Temple and Schur bounds for Ni₄ as an open chain of 4

All 4 sites are Ni²⁺ (s = 1). H = Σ J Sᵢ·Sⱼ over 3 bonds (model values, cm⁻¹):
J = 9 on 3–4
J = 8 on 1–2
J = 6 on 2–3
Bound E(S), the lowest energy of total spin S, and find the ground state's spin.

Bounds are rounded outwards (lower ones down, upper ones up), and the terms of Schur's sum are rounded up. Errors and differences come from the printed numbers.

With S(…) summing spins, H is H₀ = 8 S₁·S₂ + 9 S₃·S₄ plus V = 6 S₂·S₃. If S(1,2) and S(3,4) have spins a and b, H₀ has Kambe's levels ε = 4 a(a+1) + 4.5 b(b+1) − 34. Also 6 S₂·S₃ ≥ −6×1×(1 + 1) = −12.

By Weyl, a sector's nth level is at least its nth ε − 12; ρ is this bound for n = 2. Its first Kambe state has ⟨H⟩ = η ≥ E, where each bond of V adds J × projection factors × the dot product of the groups it joins. V's squared elements w to other states follow from 6j symbols, and only nonzero ones are listed. Temple gives E ≥ η − Σw/(ρ − η) if η < ρ. The Schur complement gives E ≥ L if L < ρ and Σ w/(ε − 12 − L) ≤ η − L.

S = 0, 3 multiplets: (a, b) = (0, 0) at ε = −34, (1, 1) at −17, (2, 2) at 17.
  η = −34 + 0 = −34, and ρ = −29.
  To (1, 1) at −17: w = 6²×4/3 = 48
  Temple: E ≥ −34 − 48/5 ≥ −43.60.
  Schur: L = −38.87 works, as 48/9.87 ≤ 4.8633 ≤ 4.87.

S = 1, 6 multiplets: (a, b) = (1, 0) at ε = −26, (0, 1) at −25, (1, 1) at −17, (2, 1) at −1, …
  η = −26 + 0 = −26, and ρ = −37.
  To (0, 1) at −25: w = 6²×4/9 = 16
  To (1, 1) at −17: w = 6²×1/3 = 12
  To (2, 1) at −1: w = 6²×5/9 = 20
  Temple fails, as η ≥ ρ.
  Schur: L = −38.53 works, as 16/1.53 + 12/9.53 + 20/25.53 ≤ 10.458 + 1.26 + 0.784 = 12.502 ≤ 12.53. Weyl's −38 is better.

S = 2, 6 multiplets: (a, b) = (1, 1) at ε = −17, (2, 0) at −10, (0, 2) at −7, (2, 1) at −1, …
  η = −17 + 6×(1/2)×(1/2) = −15.5, and ρ = −22.
  To (2, 0) at −10: w = 6²×1/3 = 12
  To (0, 2) at −7: w = 6²×1/3 = 12
  To (2, 1) at −1: w = 6²×3/16 = 6.75
  To (1, 2) at 1: w = 6²×3/16 = 6.75
  To (2, 2) at 17: w = 6²×7/48 = 5.25
  Temple fails, as η ≥ ρ.
  Schur: L = −24.3 works, as 12/2.3 + 12/5.3 + 6.75/11.3 + 6.75/13.3 + 5.25/29.3 ≤ 5.218 + 2.265 + 0.598 + 0.508 + 0.18 = 8.769 ≤ 8.8.

Diagonalization certifies −36.8979 ≤ E(0) ≤ −36.8978. Errors from that upper end, relative to η − E ≈ −34 + 36.8978 = 2.8978, with Schur and Ritz keeping the lowest Kambe states exactly:
  Weyl: ≥ −46 (314%)
  Temple: ≥ −43.60 (231%)
  1 state: ≥ −38.87 (68%), ≤ −34 (100%)
  2 states: ≥ −36.9015 (0.13%), ≤ −36.848 (1.7%)
Second-order perturbation theory, −34 − 48/17 ≈ −36.824, is too high by 2.5% of η − E.

For other spins Weyl gives E(3) ≥ −13 from (2, 1), E(4) ≥ 5 from (2, 2). That leaves S = 0 and 1 open. With every sector diagonalized, E(0) ≤ −36.8978 and any other spin has E ≥ −31.85, so 0 is lowest, by at least 5.0478 cm⁻¹.